Sums of squares for the gap of a qutrit chain with a matrix-product ground state

On an infinite chain with the states |0⟩, |1⟩, |2⟩, Ω has amplitudes ⋯A(s₁)A(s₂)⋯, where
A(0) = [[0,2,0], [0,0,3], [0,0,0]]
A(1) = [[0,0,0], [2,0,0], [0,1,0]]
A(2) = [[1,0,0], [0,1,0], [0,0,−1]]
In H = Σhᵢ, each h projects 3 adjacent sites on the kernel of their density matrix in Ω. Bound the bulk gap Δ.

All bounds are rounded outwards (lower ones down, upper ones up). The percentage width comes from the printed bounds, as does the percentage after “at least”, which is rounded down.

The entries of A(s₁)A(s₂)A(s₃) give the 3-site states that occur in Ω:
(1,1): 4|012⟩ + 4|021⟩ + 4|201⟩ + |222⟩
(1,2): 6|001⟩ + 8|010⟩ + 2|022⟩ + 2|202⟩ + 2|220⟩
(1,3): −6|002⟩ + 6|020⟩ + 6|200⟩
(2,1): 6|011⟩ + 8|101⟩ + 2|122⟩ + 2|212⟩ + 2|221⟩
(2,2): 3|012⟩ − 3|021⟩ + 4|102⟩ + 4|120⟩ + 3|201⟩ + 4|210⟩ + |222⟩
(2,3): 9|010⟩ + 3|022⟩ + 12|100⟩ − 3|202⟩ + 3|220⟩
(3,1): 2|112⟩ + 2|121⟩ − 2|211⟩
(3,2): 3|101⟩ + 4|110⟩ + |122⟩ − |212⟩ + |221⟩
(3,3): −3|102⟩ + 3|120⟩ − 3|210⟩ − |222⟩
They span 9 of 27 dimensions. Products of length 2 span all 3×3 matrices and 3 sites have exactly 9 zero-energy states. So on any longer stretch those differ only by their end indices, and Ω is the infinite chain's only one. The range of h, split into the parts P that it does not mix, is the orthogonal complement, spanned by these vectors:
P₁: |000⟩
P₂: |111⟩
P₃: |022⟩ − |220⟩; |001⟩ − |010⟩ + |100⟩ + |202⟩; |001⟩ − |010⟩ + |022⟩ − |202⟩ + |220⟩; 2|001⟩ − 2|022⟩ − 3|202⟩ − |220⟩
P₄: |002⟩ + |020⟩; |002⟩ + |200⟩
P₅: |122⟩ − |221⟩; |011⟩ − |101⟩ + |110⟩ + |212⟩; |011⟩ − |101⟩ + |122⟩ − |212⟩ + |221⟩; 2|011⟩ − 2|122⟩ − 3|212⟩ − |221⟩
P₆: |012⟩ − |201⟩; |102⟩ − |210⟩; 2|012⟩ − 4|021⟩ − 2|102⟩ − 3|120⟩ + 2|201⟩ − |210⟩; |012⟩ + 3|021⟩ + 3|102⟩ − |120⟩ + 2|201⟩ + 4|210⟩ − 24|222⟩
P₇: |112⟩ − |121⟩; |112⟩ + |211⟩

The transfer map E(X) = ΣA(s)XA(s)ᵀ is [[1,4,0], [4,1,9], [0,1,1]] on X₁₁,X₂₂,X₃₃, [[1,6], [2,−1]] on X₁₂,X₂₃ (likewise transposed) and −1 on X₁₃ (likewise transposed). From (x + 4)(x + 1)²(x − 1)(x − 6)(x² − 13)² = 0 its top eigenvalue is λ = 6, with left eigenvector L = diag(4, 5, 9) and right R = diag(4, 5, 1). The next in modulus is −4, so the correlation length is 2.47.

One site has density matrix [[5,0,0], [0,5,0], [0,0,2]]/12. A single mode Σₓe^(ikx)(Oₓ − ⟨O⟩)Ω is orthogonal to Ω, so Δ is at most its energy f/S, where f and S are the Fourier sums over all x of ⟨O₀†HOₓ⟩ and of the connected Cₓ = ⟨O₀†Oₓ⟩. Cₓ and S come from unrounded values. Leaving out each O that repeats a bound:
O | ⟨O⟩ | C₀, C₁, C₂ | f | k | S | Δ ≤
|0⟩⟨0| | 5/12 | 35/144, −337/3600, −23/5400 | 0.404 − 0.284 cos k − 0.0542 cos 2k | π | 0.462 | 1.38
|0⟩⟨1| | 0 | 5/12, 1/6, −1/36 | 0.69304 + 0.58168 cos k − 0.088017 cos 2k | π | 1/60 | 1.41
|0⟩⟨2| | 0 | 1/6, 7/360, 0.0260 | 0.212 + 0.0173 cos k − 0.0333 cos 2k | 0 | 533/1725 | 0.635
|2⟩⟨0| | 0 | 5/12, 7/360, 0.0260 | 0.805 + 0.0669 cos k − 0.109 cos 2k | 0 | 0.559 | 1.37
|2⟩⟨2| | 1/6 | 5/36, 0, 0 | 0.295 + 0.0313 cos k − 0.0611 cos 2k | π | 5/36 | 1.46
Optimizing a plane wave of one tensor B that replaces the A's on 1, 2, 3, 4 sites (18, 54, 162, 486 parameters, 2 s) gives Δ ≤ 0.283, 0.281, 0.280, 0.279 at k = π.

A short certificate, checked exactly, is M = 0.3{h₁,h₂} + 0.45{h₂,h₃} + 0.25{h₃,h₄} + 0.5{h₁,h₃} + 0.5{h₂,h₄} + {h₁,h₄} + ΣᵢΣ_P aᵢ(P) Pᵢ ≥ 0, where h = ΣP:
P | a₁, a₂, a₃, a₄ | 1 − Σa
P₁, P₂, P₆ | 0.2, 0.25, 0.25, 0.2 | 0.1
P₃ | 0.2, 0.2, 0.28, 0.22 | 0.1
P₄ | 0.3, 0.2, 0.15, 0.25 | 0.1
P₅ | 0.22, 0.3, 0.2, 0.18 | 0.1
P₇ | 0.25, 0.2, 0.2, 0.25 | 0.1
The anticommutators have total weight 1 at each distance up to 3, as in H², and farther terms commute and have products ≥ 0. So the translates of M add up to at most H² − 0.1H, and Δ ≥ 0.1.

Lower bounds. Let εₘ be the least nonzero level of m consecutive terms with open ends. Terms more than 2 apart commute, so their products are ≥ 0, and ‖h‖ ≤ 1. Squaring the block and adding its translates, as Knabe did, then gives Δ ≥ (mεₘ − 2²)/(m − 2), which no length below makes positive. More flexibly, a semidefinite program makes Σᵢⱼhᵢhⱼ/(m − |i − j|) − γΣhᵢ/m + Y⊗1 − 1⊗Y ≥ 0 on the block, where Y acts on the excited states of m − 1 terms, within each class of strings that they connect. Over all translates Y cancels and only distant products are missing, so H² ≥ γH and Δ ≥ γ.
m | largest matrix | εₘ ≥ | unknowns in Y | γ | seconds
3 | 51 | 0.4588 | 458 | 0.120 | 0.1
4 | 141 | 0.4451 | 4210 | 0.235 | 12
5 | 393 | 0.4146 | – | not run | 0.2

What mattered at m = 3. Each version of that inequality is limited by a worst block state (uncertified), whose products at distance 0, 1, … add up to about the best γ, in units of its energy. With Y = 0 it has 47, 6, 47% of its energy on successive terms (averaged over degenerate states), whereas Y forces equal shares.
version | % of its energy in the leading parts of h | products by distance | γ
Y = 0 | P₃: 24, P₅: 24, P₁: 18, P₂: 18, the rest: 16 | 1.000, −0.069, −1.336 | none
full | P₃: 22, P₅: 22, P₆: 17, P₁: 11, the rest: 28 | 1.000, −0.036, −0.844 | 0.120
The best trial state puts <1, <1, 17, 7, 17, 52, 7% of its energy in P₁, P₂, P₃, P₄, P₅, P₆, P₇.

So 0.235 ≤ Δ ≤ 0.279, a width of 16% of the upper bound. The level ε₅ exceeds Δ by at least 48%. A ring of 9 sites has gap 0.322 (uncertified), but these bounds are for the infinite chain.